Weighted cluster bounds for the Kondo–Hubbard model on the sawtooth chain at n = 5/3

Spin-½ electrons move on an infinite one-dimensional lattice with sites A and B in each cell. Each site i also has a localized spin ½, labelled i′. Each cell's bonds, with the far end's cell offset in brackets, are of two types:
  α (base): A–A(1), with t = 1
  β (teeth): A–B, B–A(1), with t = 0.7
Coordination numbers are 4 for A, and 2 for B.

  H = −Σ_bonds t T_ij + Σ_sites [U d_i + J_K S_i·S_i′],

with T_ij = Σ_σ (c†_iσ c_jσ + h.c.), n_i = n_i↑ + n_i↓, d_i = n_i↑ n_i↓ and S_i the spin at i. Here U = 8 and J_K = 2. There are n = 5/3 electrons per site, or 10/3 per cell, and e is the ground-state energy per site. How well do clusters of 2 to 5 sites, and stars, bound e from below?

Bounds are rounded outwards (lower ones down, upper ones up), and levels are rounded down unless marked “about”. Unless stated otherwise, gaps and percentages come from the printed numbers.

Single bonds. Sharing each site's terms equally among its bonds writes H − μ Σ n_i, with μ = 11.1, as a sum of two-site operators h.
  α, 1 per cell (1 = A, 2 = A): h = −T_12 + 0.5(S_1·S_1′ + S_2·S_2′) + 2(d_1 + d_2) − 2.775(n_1 + n_2). With N = 0 to 4 electrons the lowest levels are 0, −2.9 − 0.25√21 ≥ −4.0457, −6.425 − 0.125√17 ≥ −6.9404, −6.45 − 0.25√21 ≥ −7.5957 and −7.1.
  β, 2 per cell (1 = A, 2 = B): h = −0.7 T_12 + 0.5 S_1·S_1′ + 2 d_1 + S_2·S_2′ + 4 d_2 − 2.775 n_1 − 5.55 n_2. The levels are 0, −6.4345, −9.6315, −10.6590 and −10.65.
A cell has ⟨Σ n_i⟩ = 10/3, so e ≥ [−7.5957 + 2 × (−10.659) + 11.1 × 10/3]/2 ≥ 4.0431.

Stars. Give each site its own terms, with μ = 10, and half of each of its bonds. Its neighbours then enter through a single orbital 2, with hopping ½√(Σt²).
  A: Σt² = 2 × 1² + 2 × 0.7², so h = −√0.745 T_12 + 2 S_1·S_1′ + 8 d_1 − 10 n_1, with lowest levels 0, −11.5645, −12.6971, −11.75 − 0.05√323 ≥ −12.6487 and −12 for N = 0 to 4.
  B: Σt² = 2 × 0.7², so h = −√0.245 T_12 + 2 S_1·S_1′ + 8 d_1 − 10 n_1, with lowest levels 0, −11.5213, −12.2929, −11.75 − 0.05√123 ≥ −12.3046 and −12 for N = 0 to 4.
So e ≥ [−12.6971 − 12.3046 + 10 × 10/3]/2 ≥ 4.1658.

Upper bounds come from trial states. Uncorrelated sites, filled at random so as to minimize just the on-site terms, have energy 29/6. A Fermi sea among frozen local spins (a net spin of 0.33 per site) gives e ≤ 4.7026. Matrix-product states of bond dimension 16, 40 and 100 give e ≤ 4.4825, 4.4806 and 4.4804. A gap is the distance from a lower bound to 4.4804, relative to the energy 29/6 − 4.4804 ≈ 0.3529 gained over the uncorrelated sites.

Anderson's clusters. Averaging a ground state over the lattice's symmetries keeps its energy and gives equivalent terms equal means. So if a cluster operator h has the same total coefficient, for each type of term, as one cell of H − μ Σ n_i, then 2e − (10/3)μ = ⟨h⟩, which is at least the lowest level λ of h over all sectors of particle number and Sᶻ. Each bound has its own best μ, and a cluster's means refer to a mixture of the lowest states of h with the right density. The table gives the lower bound on e when each total is shared equally, and when the shares are optimized. Sites are named by position, so B1 is site B of cell 1.
row | sites | shape | bonds | largest sector | equal weights | optimized | gap | seconds
(a) | A0 B0 A1 | triangle | 1α 2β | 56 | 4.3635 | 4.3635 | 33% | <0.1
(b) | A0 B0 A1 A2 | triangle, one dangling site | 2α 2β | 346 | 4.3753 | 4.4240 | 16% | 0.5
(c) | A0 B0 A1 B1 | triangle, one dangling site | 1α 3β | 346 | 4.3309 | 4.3660 | 32% | 0.5
(d) | A0 B0 A1 B1 A2 | two triangles | 2α 4β | 2252 | 4.4309 | 4.4383 | 12% | 1
With equal weights (c) loses to some smaller cluster.

Number the sites as listed, from 1. Row (b) has bonds α 13 34, β 12 23. Its optimized weights, at μ = 10.17, round to
  h = −0.68 T_13 − 0.32 T_34 − 0.64 T_12 − 0.76 T_23 + 0.68 S_1·S_1′ + 0.84 S_3·S_3′ + 0.48 S_4·S_4′ + 2 S_2·S_2′ + 2.65 d_1 + 3.6 d_3 + 1.75 d_4 + 8 d_2 − 3.48 n_1 − 4.59 n_3 − 2.1 n_4 − 10.17 n_2.
With 0, 1, 2, … electrons the lowest levels are about 0.00, −11.81, −17.33, −21.24, −23.70, −24.93, −25.050, −25.055, −24.68. The proved minimum gives e ≥ [−25.0552 + 10.17 × 10/3]/2 = 4.4224. A separate certificate, not shown, has less rounded coefficients, and its own minimum over all particle numbers gives 4.4240.

Row (d) has bonds α 13 35, β 12 23 34 45. In its certificate, at μ = 10.08, h is the sum over rows of the coefficient times the average of the operators.
operators | equal share | mean at equal shares (uncertified) | optimized coefficient, rounded
T_ij on β bonds, total −1.4:
  T_12, T_45 | 1/2 | 0.26 | −0.59
  T_23, T_34 | 1/2 | 0.18 | −0.81
S_i·S_i′ on A, total 2:
  S_1·S_1′, S_5·S_5′ | 2/3 | −0.30 | 1.1
  S_3·S_3′ | 1/3 | −0.34 | 0.9
d_i on A, total 8:
  d_1, d_5 | 2/3 | 0.55 | 3.79
  d_3 | 1/3 | 0.46 | 4.21
n_i on A, total −10.08:
  n_1, n_5 | 2/3 | 1.55 | −4.88
  n_3 | 1/3 | 1.45 | −5.2
The terms that leave no choice add −(T_13 + T_35)/2 + 2(S_2·S_2′ + S_4·S_4′)/2 + 8(d_2 + d_4)/2 − 10.08(n_2 + n_4)/2.
The levels are about 0.00, −6.39, −12.21, −17.72, −20.61, −23.44, −24.30, −24.677, −24.723, −24.723, −24.32. The proved minimum gives e ≥ [−24.7234 + 10.08 × 10/3]/2 = 4.4383. Equal weights let ⟨n_1⟩ exceed ⟨n_3⟩ by 0.10, and the optimum brings both to about 1.50.

Reweighting (d) gains 0.0074, or 15% of its gap at equal weights. By the unrounded bounds of separate runs, reweighting only n_i gives 18% of that gain, only d_i gives 17%, only T_ij gives 10% and only S_i·S_i′ gives 4%. Reweighting all but n_i gives 92%, all but d_i gives 94%, all but T_ij gives 49% and all but S_i·S_i′ gives 67%.

The gap 0.0421 of (d) splits among the terms of H by the difference of their uncertified means:
term | coefficient per site | mean in the bound | in the best trial state | part of the gap
T_ij on α bonds | −0.5 | 0.60350 | 0.46820 | 0.0677
T_ij on β bonds | −0.7 | 0.21554 | 0.24225 | −0.0187
S_i·S_i′ on A | 1 | −0.32979 | −0.34031 | −0.0105
d_i on A | 4 | 0.50587 | 0.50741 | 0.0062
S_i·S_i′ on B | 1 | −0.11690 | −0.11263 | 0.0043
d_i on B | 4 | 0.82856 | 0.82683 | −0.0069

Result: 4.4383 ≤ e ≤ 4.4804, a gap of 12%. The lower bound comes from row (d), as worked above. The best mean-field energy found, 4.7026, is too high by 0.2222 to 0.2643.